Building a superpotential for a harmonic trap with a Gaussian dimple, one function at a time

In the continuum in three dimensions, H = −½∇² + V(r) (ħ = 1, unit mass), with V(r) = r²/2 − 5e^(−0.5r²). Bound the lowest level E with ℓ = 3 and with ℓ = 6 by factorizing H. Errors are relative to the kinetic energy.

Bounds are rounded outwards (lower ones down, upper ones up). Errors come from the printed numbers, unless stated otherwise.

For ℓ = 3 and any φ(r), let A = d/dr − 4/r + φ. On reduced radial functions H = ½A†A + L, where L = V + ½(φ′ + 8φ/r − φ²), so E ≥ inf L (Barta), as A†A ≥ 0. If the solution of Au = 0 has a finite norm and energy, it gives the upper bound ⟨L⟩. Maximizing inf L is a convex problem. Of 33 candidate terms, each step adds the one that does best and can be rounded and proved in interval arithmetic, with near ties going to the shorter formula. A few of the others, picked by rank, are compared with it, using unrounded and uncertified optima. The tables give each step's bounds, L at a few radii, and the time to round and prove the lower bound. Errors are measured from the middle of the node count's interval.

1. Alone, r/√(4 + r²) leaves an error of 1.0%. Using √r instead would make it 2.7 times as large, and using r e^(−0.2r) instead would make it 2.7 times as large. With φ = 3.76r/√(4 + r²), L = 0.5r² + 16.92/√(4 + r²) − 7.0688r²/(4 + r²) − 1.88r²/(4 + r²)^(3/2) − 5e^(−0.5r²) ≥ 3.438, tightest at r ≈ 2.0. Here u = r⁴ exp(−3.76√(4 + r²)).
2. Adding √r removes 13% of the error. That gain would be 88% as large with r e^(−0.2r), 51% with r/(0.25 + r²) and 6.4% with r. With φ = 3.6r/√(4 + r²) + 0.073√r, L = 0.31025/√r − 0.0026645r + 0.5r² + 16.2/√(4 + r²) − 0.2628r^(3/2)/√(4 + r²) − 6.48r²/(4 + r²) − 1.8r²/(4 + r²)^(3/2) − 5e^(−0.5r²) ≥ 3.442, tightest at r ≈ 1.1 and 1.9. Here u = r⁴ exp(−73r^(3/2)/1500 − 3.6√(4 + r²)).
3. Adding r/(0.25 + r²) removes 41% of the error. That gain would be 90% as large with r e^(−2r), under 1% with 1/(5 + r) and under 1% with 1/r. With φ = 2r/√(4 + r²) + 0.96√r − 0.187r/(0.25 + r²), L = 4.08/√r − 0.4608r + 0.5r² + 9/√(4 + r²) − 1.92r^(3/2)/√(4 + r²) − 0.8415/(0.25 + r²) + 0.17952r^(3/2)/(0.25 + r²) − 2r²/(4 + r²) + 0.374r²/((0.25 + r²)√(4 + r²)) − r²/(4 + r²)^(3/2) + 0.1695155r²/(0.25 + r²)² − 5e^(−0.5r²) ≥ 3.453, tightest at r ≈ 1.3 and 2.1.
4. Adding r e^(−0.2r) removes 70% of the error. That gain would be 99% as large with r e^(−0.25r²). With φ = 3.2r/√(4 + r²) + 3.5√r − 0.939r/(0.25 + r²) − 3.0376r e^(−0.2r), φ′ = 12.8/(4 + r²)^(3/2) + 1.75/√r + 3.756(1 + 2r)(2r − 1)/(1 + 4r²)² + 0.60752(r − 5)e^(−0.2r) and L ≥ 3.4642, tightest at r ≈ 1.5 and 2.4.

A validated node count gives 3.4691002 < E < 3.4691003, with a kinetic energy near 3.11.
step | lower | error | upper | error | L(0.7) | L(1.3) | L(1.7) | L(2.2) | L(3) | time
1 | 3.438 | 1.0% | 3.4729 | 0.12% | 3.448 | 3.457 | 3.447 | 3.450 | 3.882 | 10 ms
2 | 3.442 | 0.87% | 3.4734 | 0.14% | 3.473 | 3.445 | 3.444 | 3.460 | 3.898 | 30 ms
3 | 3.453 | 0.52% | 3.47009 | 0.032% | 3.606 | 3.454 | 3.460 | 3.454 | 3.699 | 40 ms
4 | 3.4642 | 0.16% | 3.469134 | 0.0011% | 3.4758 | 3.4664 | 3.4667 | 3.4654 | 3.5147 | 80 ms

Refitting without one term multiplies the final unrounded error by 4.6 (r/√(4 + r²)), 4.2 (√r), 3.9 (r/(0.25 + r²)) and 3.1 (r e^(−0.2r)). At step 4 the dual optimum (uncertified), the lowest-energy distribution that these terms can't rule out, puts probabilities 0.021, 0.633 and 0.346 at r ≈ 0.596, 1.46 and 2.36. Its ⟨r⟩ ≈ 1.75 and ⟨V⟩ ≈ 0.357 compare with the true 1.75 and 0.359.

For ℓ = 6, L = V + ½(φ′ + 14φ/r − φ²).

1. Alone, √r leaves an error of 3.3%. Using r e^(−0.2r) instead would make it 1.1 times as large, and using √(0.5 + r) instead would make it 1.3 times as large. With φ = 1.75√r, L = 12.6875/√r − 1.53125r + 0.5r² − 5e^(−0.5r²) ≥ 7.09, tightest at r ≈ 2.6. Here u = r⁷ exp(−7r^(3/2)/6).
2. Adding r/√(4 + r²) removes 83% of the error. That gain would be 97% as large with r e^(−0.5r). With φ = 4.6√r − 5.72r/√(4 + r²), L = 33.35/√r − 10.58r + 0.5r² − 42.9/√(4 + r²) + 26.312r^(3/2)/√(4 + r²) − 16.3592r²/(4 + r²) + 2.86r²/(4 + r²)^(3/2) − 5e^(−0.5r²) ≥ 7.202, tightest at r ≈ 2.3 and 3.1. Here u = r⁷ exp(5.72√(4 + r²) − 46r^(3/2)/15).
3. Adding r e^(−2r) removes 45% of the error. That gain would be 91% as large with r. With φ = 4.3√r − 5.1r/√(4 + r²) − 1.76r e^(−2r), L = 31.175/√r − 9.245r + 0.5r² − 38.25/√(4 + r²) + 21.93r^(3/2)/√(4 + r²) − 13.005r²/(4 + r²) + 2.55r²/(4 + r²)^(3/2) − 13.2e^(−2r) + 1.76r e^(−2r) + 7.568r^(3/2) e^(−2r) − 8.976r²e^(−2r)/√(4 + r²) − 5e^(−0.5r²) − 1.5488r²e^(−4r) ≥ 7.212, tightest at r ≈ 2.0 and 3.0.

A validated node count gives 7.224356 < E < 7.224357, with a kinetic energy near 4.13.
step | lower | error | upper | error | L(1) | L(2) | L(2.5) | L(3.1) | L(4) | time
1 | 7.09 | 3.3% | 7.241 | 0.40% | 8.62 | 7.23 | 7.10 | 7.22 | 8.22 | 6 ms
2 | 7.202 | 0.54% | 7.2264 | 0.049% | 9.803 | 7.216 | 7.204 | 7.204 | 7.253 | 30 ms
3 | 7.212 | 0.30% | 7.22471 | 0.0086% | 8.630 | 7.212 | 7.218 | 7.214 | 7.342 | 40 ms

At step 2 the dual optimum (uncertified), the lowest-energy distribution that these terms can't rule out, puts probabilities 0.7221 and 0.2779 at r ≈ 2.267 and 3.255. Its ⟨r⟩ ≈ 2.54 and ⟨V⟩ ≈ 3.04 compare with the true 2.56 and 3.09.

These factorizations alone put the excitation energy between 3.742 and 3.761.